The order of the 1s 3ℓ levels of Si¹²⁺

Two electrons move in continuous space around a fixed nucleus of charge 14. In atomic units,
H = p₁²/2 + p₂²/2 − 14/r₁ − 14/r₂ + 1/r₁₂.
Without the repulsion, the second ³S, the third ¹S, the second ³P°, the second ¹P°, the lowest ³D and the lowest ¹D levels coincide, in the shell 1s 3ℓ. The superscripts 1 and 3 mean symmetry and antisymmetry in the positions of 1 and 2. The mark ° means odd parity. In all these sectors the continuum starts at E∞ = −98, the 1s energy of Si¹³⁺. Prove in which order the levels lie, by enclosing their binding energies B = E∞ − E.

Bounds and intervals are rounded outwards (lower ends down, upper ends up). So are the percentages, which come from the printed intervals.

First-order perturbation theory, which proves no order, starts from B = 10.889 and raises the energies by these amounts:
level | direct repulsion | exchange | B
³S | 1.393 | −0.081 | 9.577
¹S | 1.393 | 0.081 | 9.415
³P° | 1.524 | −0.063 | 9.428
¹P° | 1.524 | 0.063 | 9.302
³D | 1.554 | −0.003 | 9.338
¹D | 1.554 | 0.003 | 9.332
It suggests the energy order ³S < ³P° < ¹S < ³D < ¹D < ¹P°.

A proof needs an upper bound on one level to fall below a lower bound on another. Bazley's projection replaces 1/r₁₂ by the inverse of the matrix of r₁₂ on j hydrogenic states, which by Cauchy–Schwarz lowers every level. It bounds B for each level and for the next one of its sector:
level | j | B ≤ | next level's B ≤ | exponents of r₁, r₂ in its trial function
³S | 10 | 9.73 | 5.45 | (14, 5.6) (16, 16)
¹S | 13 | 9.71 | 5.44 | (14, 5.6) (21, 21)
³P° | 11 | 9.63 | 5.41 | (14, 5.6) (16, 16)
¹P° | 11 | 9.60 | 5.40 | (14, 5.6) (16, 16)
³D | 9 | 9.48 | 5.35 | (14, 5.6) (14, 14)
¹D | 9 | 9.48 | 5.35 | (14, 5.6) (11, 11)

With ρ the bound on the next level, Temple's inequality E ≥ ⟨H⟩ − σ²/(ρ − ⟨H⟩) turns a function of small variance σ² into a lower bound, and Lehmann's method picks the best one. Rayleigh–Ritz gives the upper bound. The functions are those exponentials times angular factors and polynomials of degree up to Ω in r₁, r₂, r₁₂. Some exponents were tuned beforehand with dozens of terms, which the times leave out. Brackets give the best interval for B so far, Bazley's bound included. A level is refined, up to Ω = 11 or 380 terms, only while its interval overlaps another's, and otherwise keeps its last one.
Ω = 2 (up to 12 terms, 0.09 s): ³S [8.90, 9.73], ¹S [8.09, 9.71], ³P° [9.39, 9.60], ¹P° [9.27, 9.58], ³D [9.3902, 9.3958], ¹D [9.385, 9.399]. Nothing new is decided.
Ω = 3 (up to 29 terms, 0.3 s): ³S [9.576, 9.644], ¹S [9.3909, 9.6175], ³P° [9.4679, 9.4755], ¹P° [9.358, 9.382], ³D [9.39264, 9.39304], ¹D [9.3881, 9.3896]. In energy, this puts ³S below ³P°, ¹P°, ³D and ¹D; ³P° below ¹P°, ³D and ¹D; ¹S below ¹P° and ¹D; ³D below ¹P° and ¹D; ¹D below ¹P°.
Ω = 4 (up to 57 terms, 0.5 s): ³S [9.6083, 9.6102], ¹S [9.4612, 9.4742], ³P° [9.47081, 9.47135], ³D [9.392697, 9.392746]. In energy, this puts ³S below ¹S; ¹S below ³D.
Ω = 5 (up to 96 terms, 0.8 s): ¹S [9.46443, 9.46531], ³P° [9.470884, 9.470935]. In energy, this puts ³P° below ¹S.

So the energies obey ³S < ³P° < ¹S < ³D < ¹D < ¹P°. Between neighbours whose order is proved, B falls by 1.4 to 1.5% from ³S to ³P°, 0.058 to 0.069% from ³P° to ¹S, 0.75 to 0.77% from ¹S to ³D, 0.032 to 0.050% from ³D to ¹D and 0.064 to 0.34% from ¹D to ¹P°. First order has every proved pair right. Upper bounds on the energies alone would have put, for example, ³D below ¹S at Ω = 3.